Lowest level of a polyomino of 15 squares with free and hard walls

· A B C · ·
· D E F G H
· I J K L M
N O · · · ·

In the union of these 15 unit squares, a particle has the energy ∫|∇ψ|² + ∮αψ², so that ∂ψ/∂n + αψ = 0 on the boundary. Here α = ∞ (hard, ψ = 0) along the top of N, the top of ABC and the top of GH; and α = 0 (free, or Neumann) on every other wall. Bound the lowest eigenvalue λ, in the continuum. How does λ respond to a change of one wall?

Bounds are rounded outwards (lower ones down, upper ones up). Gaps come from the printed bounds.

Along a straight run of squares, the energy per unit probability is at least the lowest level of an interval with the same length and end coefficients.

direction | runs | length | α at the ends | level ≥
along x | ABC | 3 | 0, 0 | 0
along x | DEFGH, IJKLM | 5 | 0, 0 | 0
along x | NO | 2 | 0, 0 | 0
along y | ADIO | 4 | 0, ∞ | 0.154
along y | BEJ, CFK | 3 | 0, ∞ | 0.274
along y | GL, HM | 2 | 0, ∞ | 0.616
along y | N | 1 | 0, ∞ | 2.467

No square's two runs are cheaper than A's, so slicing gives λ ≥ 0.154.

From above, try a piecewise bilinear ψ with these corner values:

 ·  0  0  0  0  ·  ·
 ·  9  9  8  0  0  0
 · 12 13 15 15 14 14
 0  0 12 19 20 20 19
 2  5  6  ·  ·  ·  ·

Summed over A to O, ∫|∇ψ|² = (486 + 436 + 256 + 76 + 192 + 886 + 1264 + 1176 + 628 + 160 + 124 + 184 + 184 + 96 + 376)/6 = 3262/3 and ∫ψ² = (972 + 868 + 256 + 4198 + 4650 + 3676 + 2524 + 2352 + 3364 + 7906 + 10774 + 10804 + 10192 + 156 + 1348)/36 = 16010/9. So λ ≤ 4893/8005 ≤ 0.6113.

Hersch's method gives each shared edge its own number p, and adds p∫ψ² over that edge to the energy on one side and −p∫ψ² on the other, which changes nothing in total. Each square then separates into intervals with these Robin coefficients at their ends (α at walls), and λ is at least the lowest square's level. The table gives each interval's two coefficients and its ground state, with rounded constants and coordinates measured within the square, and adds up the exact levels, each rounded down.

square | x ends: ground state | y ends: ground state | level ≥
A | (0, 0.04): cos(0.199x) | (−0.86, ∞): sin(0.639(1−y)) | 0.039 + 0.408 = 0.447
B | (−0.04, 0.2): cos(0.380x + 0.10) | (−0.9, ∞): sin(0.542(1−y)) | 0.144 + 0.294 = 0.438
C | (−0.2, 0): cosh(0.463(1−x)) | (−0.77, ∞): sin(0.812(1−y)) | −0.215 + 0.659 = 0.444
D | (0, 0.02): cos(0.141x) | (−0.19, 0.86): cos(0.642y + 0.29) | 0.019 + 0.411 = 0.430
E | (−0.02, 0.11): cos(0.292x + 0.068) | (−0.25, 0.9): sin(0.590(1−y) + 0.58) | 0.085 + 0.347 = 0.432
F | (−0.11, 0.65): cos(0.629x + 0.17) | (−0.41, 0.77): sin(0.199(1−y) + 0.25) | 0.395 + 0.039 = 0.434
G | (−0.65, 0.16): cosh(0.839(1−x) + 0.19) | (−0.59, ∞): sin(1.06(1−y)) | −0.704 + 1.133 = 0.429
H | (−0.16, 0): cosh(0.411(1−x)) | (−0.79, ∞): sin(0.777(1−y)) | −0.169 + 0.604 = 0.435
I | (0, −0.11): cosh(0.338x) | (0.39, 0.19): cos(0.738y − 0.49) | −0.115 + 0.544 = 0.429
J | (0.11, 0.1): cos(0.454x − 0.24) | (0, 0.25): cos(0.480y) | 0.206 + 0.230 = 0.436
K | (−0.1, 0.19): cos(0.263x + 0.36) | (0, 0.41): cos(0.600y) | 0.068 + 0.359 = 0.427
L | (−0.19, 0.17): cosh(0.229(1−x) + 0.95) | (0, 0.59): cos(0.700y) | −0.053 + 0.490 = 0.437
M | (−0.17, 0): cosh(0.424(1−x)) | (0, 0.79): cos(0.787y) | −0.181 + 0.619 = 0.438
N | (0, −1.27): cosh(1.43x) | (0, ∞): cos(πy/2) | −2.033 + 2.467 = 0.434
O | (1.27, 0): cos(0.936(1−x)) | (0, −0.39): cosh(0.668y) | 0.875 − 0.447 = 0.428

Hence λ ≥ 0.427, set by K. Subdividing tightens this. Each row below uses the optimal p on its grid for the lower bound, and Rayleigh–Ritz with piecewise biquadratic functions for the upper one. Graded parts grow as 1:3:5:… from both ends.

parts per side | numbers p | functions | lower | upper | gap/upper | time
1 | 20 | 66 | 0.433 | 0.541 | 20% | 9 ms
2 equal | 100 | 254 | 0.455 | 0.527 | 14% | 20 ms
4 graded | 440 | 990 | 0.480 | 0.513 | 6.4% | 50 ms
8 graded | 1840 | 3902 | 0.493 | 0.507 | 2.8% | 0.2 s
16 graded | 7520 | 15486 | 0.4989 | 0.5047 | 1.1% | 0.9 s

With a single wall changed, the same two methods give these enclosures of λ, for seven of the ten walls.

wall | α | lower | upper
top of GH | ∞ → 0 | 0.1645 | 0.1654
top of ABC | ∞ → 0 | 0.2113 | 0.2199
top of N | ∞ → 0 | 0.1951 | 0.1957
right of O | 0 → ∞ | 0.5866 | 0.5959
right of HM | 0 → ∞ | 0.556 | 0.568
left of N | 0 → ∞ | 0.5024 | 0.5102
bottom of NO | 0 → ∞ | 0.5381 | 0.5435